14 spins with all-to-all anisotropic exchange: bounds from sums of squares

14 spins ½ in a fully symmetric state have ferromagnetic couplings along x and ferromagnetic ones along y, in a field (0, 0, 25). On the 15 states of S = 7, with [S_x, S_y] = iS_z,
H = −3 S_x² − 2 S_y² − 25 S_z.
Bound the lowest eigenvalue E.

Bounds are rounded outwards (lower ones down, upper ones up). Gaps and percentages come from the printed numbers, unless stated otherwise.

A coherent state along the unit vector n has ⟨S_x²⟩ = 45.5 n_x² + 3.5, so ⟨H⟩ = −136.5 n_x² − 91 n_y² − 175 n_z − 17.5. At n = (√0.5904, 0, 0.64), E ≤ −210.089. At the unrounded minimum the curvatures of ⟨H⟩/S are 13.000 and 22.974, so harmonic fluctuations would lower its −210.0897 by (√22.974 − √13.000)²/4, to −210.4423 (uncertified). With m the projection on the unrounded best n, the states m = 6 and 5 lie 18.0 and 35.7 above m = 7, and |⟨7|H|5⟩| ≈ 3.66. Mixing m ≥ 5 gives E ≤ −210.4955, m ≥ 3 gives E ≤ −210.5595 and m ≥ −1 gives E ≤ −210.5617.

Berezin–Lieb. H is an integral over coherent-state projectors, which resolve the identity, of a function found by S_x → 8 n_x and S_x² → 8·8.5 n_x² − 4. So E is at least that function's minimum on the sphere. The function is −204 n_x² − 136 n_y² − 200 n_z + 20. Adding 204 (n² − 1) and completing squares, E ≥ 20 − 204 − 100²/204 ≥ −233.020.

Real squares. Adding 3 times the Casimir S_x² + S_y² + S_z² = 56 gives H + 168 = S_y² + 3 S_z² − 25 S_z. Completing each square, E ≥ −168 − 12.5²/3 ≥ −220.084. Equality would need the sharp values S_y = 0 and S_z ≈ 4.17, against ΔS_x ΔS_y ≥ |⟨S_z⟩|/2 ≈ 2.085.

Complex squares are positive too, and bring in the commutators:
A = 0.003 S_x + 0.054 iS_y, A†A = 0.000009 S_x² + 0.002916 S_y² − 0.000162 S_z,
B = 3.003 S_z − 12.473, B†B = 9.018009 S_z² − 74.912838 S_z + 155.575729.
With 3.003 times the Casimir,
H + 168.168 = 0.003 S_x² + 1.003 S_y² + 3.003 S_z² − 25 S_z = A†A/0.003 + B†B/3.003 + r S_y² − 12.473²/3.003,
where r = 1.003 − 0.054²/0.003 ≈ 0.031 > 0. So E ≥ −168.168 − 12.473²/3.003 ≥ −219.975.

Diagonalization gives E ≤ −210.608728, which is about 0.519 below the best coherent state's −210.0897. Gaps are shares of that 0.519. The ground state's unrounded moments give ⟨A†A/0.003⟩ ≈ 4.8, ⟨B†B/3.003⟩ ≈ 4.4 and ⟨r S_y²⟩ ≈ 0.16. The harmonic estimate is too high by 32%. The best sums of squares of polynomials of degree d in the spin give these bounds, beside the (uncertified) moments of their dual solutions. Each row has its own certificate, which isn't printed, so d = 1 can beat the rounded squares above.
d | operators | E ≥ | gap | ⟨S_x²⟩ | ⟨S_y²⟩ | ⟨S_z²⟩ | ⟨S_z⟩ | time
1 | 4 | −219.971187 | 1804% | 38.64 | 0.11 | 17.25 | 4.15 | 20 ms
2 | 9 | −210.682237 | 14% | 29.94 | 5.06 | 21.00 | 4.43 | 70 ms
3 | 16 | −210.610150 | 0.27% | 30.24 | 5.16 | 20.60 | 4.38 | 0.2 s
4 | 25 | −210.608729 | 0.00019% | 30.21 | 5.12 | 20.67 | 4.39 | 0.6 s
exact | – | −210.608729 | – | 30.21 | 5.12 | 20.67 | 4.39 | –

For other spins, with the linear terms multiplied by S/7, the energy, that scale and each method's gap are below. The row S = 7 uses the figures above, and the others unrounded ones.
S | E ≤ | scale | Berezin–Lieb | real squares | d = 1 | d = 2
7/2 | −56.052 | 0.612 | 1948% | 690% | 674% | 1.7%
7 | −210.608 | 0.519 | 4318% | 1826% | 1804% | 14%
14 | −819.055 | 1.01 | 4232% | 1917% | 1905% | 2.6%
28 | −3230.564 | 2.08 | 3974% | 1864% | 1858% | 0.58%